CO₄³⁷⁺ as a centred square: a two-sided bound from Temple's inequality, with the next level bounded by Sturmians

An electron moves around these fixed nuclei, with positions (x, y, z) in bohr:
  1: charge 6 at (0, 0, 0)
  2: charge 8 at (0.14, 0, 0)
  3: charge 8 at (0, 0.14, 0)
  4: charge 8 at (−0.14, 0, 0)
  5: charge 8 at (0, −0.14, 0)
E is the ground-state energy. In atomic units, without the constant repulsion between the nuclei, H = −∇²/2 + V, where V is the sum over the nuclei of −(charge)/(distance from the nucleus). Write Δ for ∇².
A variational calculation with many Gaussians gives E ≈ −218.60 (computed). It guides the search, but the proof does not rely on it. The task is to bound E from both sides, without a basis set. Proved bounds are rounded outwards at each step, and the window comes from the printed bounds.

Let E₁ be the next level among states that are even in x, y and z, as the lowest one is. On these states (H − E)(H − E₁) ≥ 0, as no level lies between. For a trial state with mean ⟨H⟩ < E₁ and variance σ² = ⟨H²⟩ − ⟨H⟩², that gives
  ⟨H⟩ − σ²/(E₁ − ⟨H⟩) ≤ E ≤ ⟨H⟩ (Temple's inequality).
E₁ may be replaced by a proved lower bound that is still above ⟨H⟩, but not by a variational estimate, which is too high. So first bound E₁ from below.

Let T = (k² − ∇²)/2. By the Birman–Schwinger principle, H has as many levels below −k²/2 as −kT⁻¹V has eigenvalues above k. For one nucleus of charge Z, that operator's eigenvalues are Z/n, and its eigenfunctions are the Sturmians of shell n, which are hydrogen-like orbitals that all have the exponent k. Keep the shells n ≤ N on each nucleus, and raise its other eigenvalues to Z/(N + 1). In the inner product ⟨f|T|g⟩, that gives
  −kT⁻¹V ≤ C + F,
where the number C is the sum of Z/(N + 1) over the nuclei, and F is the sum of Z(1/n − 1/(N + 1)) times the projection on each shell that is kept. F has finite rank, so its eigenvalues are those of a small matrix of the Sturmians' overlaps. These are polynomials times exponentials, such as (1 + kR) exp(−kR) for two 1s Sturmians a distance R apart. If C plus F's second largest eigenvalue on these states is at most k, then E₁ ≥ −k²/2. Each step tries one more shell on each group of nuclei, up to N = 3, and keeps the best if it gains enough. Here are the smallest such k, rounded up, as shells are added, where N is listed for the groups of nuclei {1} and {2, 3, 4, 5}:
  N | size of the matrix | C | k | F's two largest eigenvalues | −k²/2, rounded down
  1, 1 | 3 | 19.000 | 22.6 | 5.221, 3.553 | −256
  2, 1 | 4 | 18.000 | 21.5 | 6.120, 3.472 | −232
  1, 2 | 7 | 13.667 | 18.3 | 9.244, 4.601 | −168 (kept)
  2, 2 | 8 | 12.667 | 17.2 | 10.752, 4.488 | −148
  1, 3 | 15 | 11.000 | 16.3 | 12.812, 5.297 | −133 (kept)
  2, 3 | 16 | 10.000 | 15.2 | 14.502, 5.168 | −116 (kept)
One more step, not shown, raises the bound by less than 5% of its distance from the computed E, so it is not kept. At k = 15.2, the condition was verified in interval arithmetic, which proves E₁ ≥ −116.

Terms that are alike share a coefficient, and are written as sums:
  Σ is over all the nuclei
  Σ_A is over nucleus 1
  Σ_B is over nuclei 2, 3, 4 and 5
  Σ_K is over the pairs (1, 2), (1, 3), (1, 4) and (1, 5), 0.14 apart
  Σ_L is over the pairs (2, 3), (2, 5), (3, 4) and (4, 5), 0.20 apart
  Σ_T is over the triples (1, 2, 3), (1, 2, 5), (1, 3, 4) and (1, 4, 5)
Inside a sum, a, b and d are the electron's distances from the first, second and third nucleus. So |∇a| = 1 and Δa = 2/a, and c = ∇a·∇b is the cosine of the angle between the directions to the two nuclei. Also r² = x² + y² + z².

Now take ψ = P, with P a combination of Slater-like functions, so that Hψ = VP − ΔP/2. The variance is the mean square of Hψ/ψ − ⟨H⟩, the deviation of the local energy. The tables of regions show where that is large, but do not steer the search. Each round scans a fixed list of functions, with exponents and constants sized from the variational calculation, skipping any that are nearly combinations of those in use. Of the candidates that do not raise ⟨H⟩ too far, it keeps the one that gives the least σ². The others shown are sampled afterwards, favouring a low σ² or ⟨H⟩ but leaving out near-ties with the one kept. These rounds are only computed, and the last state is then treated rigorously.

Using the computed E, draw an exponent at random near 0.9√(−2E), and round it. Start with equal orbitals on all the nuclei, P = Σ(exp(−18a)).
Then ⟨H⟩ ≈ −206 and σ² ≈ 13000. Temple's correction is about 13000/90 ≈ 140.

Round 1. The variance comes from these regions:
  region | probability | share of σ² | mean deviation there
  within 0.05 of nucleus 1 | 6% | 17% | 50
  within 0.05 of nucleus 2, 3, 4 or 5 | 16% | 70% | 130
  in between | 76% | 13% | −32
  over 0.2 from every nucleus | 2% | under 0.5% | −11
Some of the candidates have these Laplacians:
  f = Σ_B(a³ exp(−18a)), Δf = Σ_B((12a − 144a² + 324a³) exp(−18a)).
  f = Σ_A(exp(−18a)/(0.3 + a)), Δf = Σ_A((−36/(a(0.3 + a)) + 324/(0.3 + a) − 2/(a(0.3 + a)²) + 36/(0.3 + a)² + 2/(0.3 + a)³) exp(−18a)).
  f = exp(−18√(0.01 + r²)), Δf = (324r²/(0.01 + r²) + 18r²/((0.01 + r²)√(0.01 + r²)) − 54/√(0.01 + r²)) exp(−18√(0.01 + r²)).
With the coefficients that minimize σ² for each of the 77 candidates, the results include:
  function | its coefficient | ⟨H⟩ | σ²
  Σ_B(a³ exp(−18a)) | 690 | −177.71 | 3990
  Σ_T(exp(−6a − 6b − 6d)) | 9.9 | −218.34 | 131
  Σ_A(exp(−18a)/(0.3 + a)) | no gain (meaning under about 1%)
  exp(−18√(0.01 + r²)) | 14 | −217.24 | 646
Keep Σ_T(exp(−6a − 6b − 6d)). Rounded, P = Σ(exp(−18a)) + 10 Σ_T(exp(−6a − 6b − 6d)).
Then ⟨H⟩ ≈ −218.3 and σ² ≈ 130. Temple's correction is about 130/100 ≈ 1.3.

Round 2. The variance comes from these regions:
  region | probability | share of σ² | mean deviation there
  within 0.05 of nucleus 1 | 9% | 67% | 22
  within 0.05 of nucleus 2, 3, 4 or 5 | 9% | 9% | −9
  in between | 81% | 23% | −1
  over 0.2 from every nucleus | 1% | 1% | 5
Some of the candidates have these Laplacians:
  f = Σ_K(exp(−15a − 15b)), Δf = Σ_K((−30/a − 30/b + 450 + 450c) exp(−15a − 15b)).
  f = Σ_K(exp(−9a − 9b)/(a + b)), Δf = Σ_K((−18/(a(a + b)) − 18/(b(a + b)) + 162(1 + c)/(a + b) − 2/(a(a + b)²) − 2/(b(a + b)²) + 36(1 + c)/(a + b)² + 4(1 + c)/(a + b)³) exp(−9a − 9b)).
  f = Σ_K(exp(−18b)/(0.1 + a)), Δf = Σ_K((−36/(b(0.1 + a)) + 324/(0.1 + a) − 2/(a(0.1 + a)²) + 36c/(0.1 + a)² + 2/(0.1 + a)³) exp(−18b)).
  f = Σ_L(b² exp(−18a) + a² exp(−18b)), Δf = Σ_L((6 − 36b²/a + 324b² − 72bc) exp(−18a) + (6 − 36a²/b + 324a² − 72ac) exp(−18b)).
  f = Σ_K(ab exp(−15a − 15b)), Δf = Σ_K((2a/b + 2b/a − 30a(2 + c) − 30b(2 + c) + 2c + 450ab(1 + c)) exp(−15a − 15b)).
  f = Σ_K(exp(−18a − 9b)), Δf = Σ_K((−36/a − 18/b + 405 + 324c) exp(−18a − 9b)).
With the coefficients that minimize σ² for each of the 76 candidates, the results include:
  function | its coefficient | ⟨H⟩ | σ²
  Σ_K(exp(−15a − 15b)) | −2.1 | −218.560 | 16.2
  Σ_K(exp(−9a − 9b)/(a + b)) | −0.13 | −218.563 | 19.0
  Σ_K(exp(−18b)/(0.1 + a)) | 0.39 | −218.320 | 107
  Σ_L(b² exp(−18a) + a² exp(−18b)) | 16 | −218.374 | 75.2
  Σ_K(ab exp(−15a − 15b)) | 170 | −218.544 | 21.1
  Σ_K(exp(−18a − 9b)) | −0.82 | −218.557 | 20.3
Keep Σ_K(exp(−15a − 15b)). Rounded, P = Σ(exp(−18a)) + 7 Σ_T(exp(−6a − 6b − 6d)) − 2.1 Σ_K(exp(−15a − 15b)).
Then ⟨H⟩ ≈ −218.56 and σ² ≈ 17. Temple's correction is about 17/100 ≈ 0.17.

Round 3. The variance comes from these regions:
  region | probability | share of σ² | mean deviation there
  within 0.05 of nucleus 1 | 7% | 7% | 2.5
  within 0.05 of nucleus 2, 3, 4 or 5 | 9% | 44% | −5
  in between | 82% | 41% | 0.2
  over 0.2 from every nucleus | 2% | 8% | 8
Some of the candidates have these Laplacians:
  f = Σ_L((a − b)² exp(−9a − 9b)), Δf = Σ_L((4(a − b)/a − 18(a − b)²/a − 4(a − b)/b − 18(a − b)²/b + 4(1 − c) + 162(1 + c)(a − b)²) exp(−9a − 9b)).
  f = Σ_B(a² exp(−18a)), Δf = Σ_B((6 − 108a + 324a²) exp(−18a)).
  f = Σ_L(exp(−30a − 30b)), Δf = Σ_L((−60/a − 60/b + 1800(1 + c)) exp(−30a − 30b)).
  f = Σ_K(a² exp(−18b)), Δf = Σ_K((6 − 36a²/b + 324a² − 72ac) exp(−18b)).
  f = Σ_K((b² − a²) exp(−30b)), Δf = Σ_K((60a²/b − 180b − 900a² + 120ac + 900b²) exp(−30b)).
With the coefficients that minimize σ² for each of the 75 candidates, the results include:
  function | its coefficient | ⟨H⟩ | σ²
  Σ_L((a − b)² exp(−9a − 9b)) | 35 | −218.575 | 8.09
  Σ_K(ab exp(−15a − 15b)) | 75 | −218.573 | 12.3
  Σ_B(a² exp(−18a)) | −9.1 | −218.584 | 11.2
  Σ_L(exp(−30a − 30b)) | 3.1 | −218.562 | 15.7
  Σ_K(a² exp(−18b)) | −4.7 | −218.584 | 10.5
  Σ_K((b² − a²) exp(−30b)) | 3.3 | −218.553 | 14.4
Keep Σ_L((a − b)² exp(−9a − 9b)). Rounded, P = Σ(exp(−18a)) + 12 Σ_T(exp(−6a − 6b − 6d)) − 2.6 Σ_K(exp(−15a − 15b)) + 35 Σ_L((a − b)² exp(−9a − 9b)).
Then ⟨H⟩ ≈ −218.575 and σ² ≈ 8.1. Temple's correction is about 8.1/100 ≈ 0.081.
One more round finds a smaller σ², but it is below the search's preset floor on σ², so that state is not kept, and the search stops.

For the last state kept, integration with interval arithmetic on boxes, with separate bounds at the nuclei and far away, gives −218.5818 ≤ ⟨H⟩ ≤ −218.5687 and σ² ≤ 8.16. Temple's correction is at most 8.16/102 ≤ 0.0800, which proves −218.6618 ≤ E ≤ −218.5687, a window of 0.093.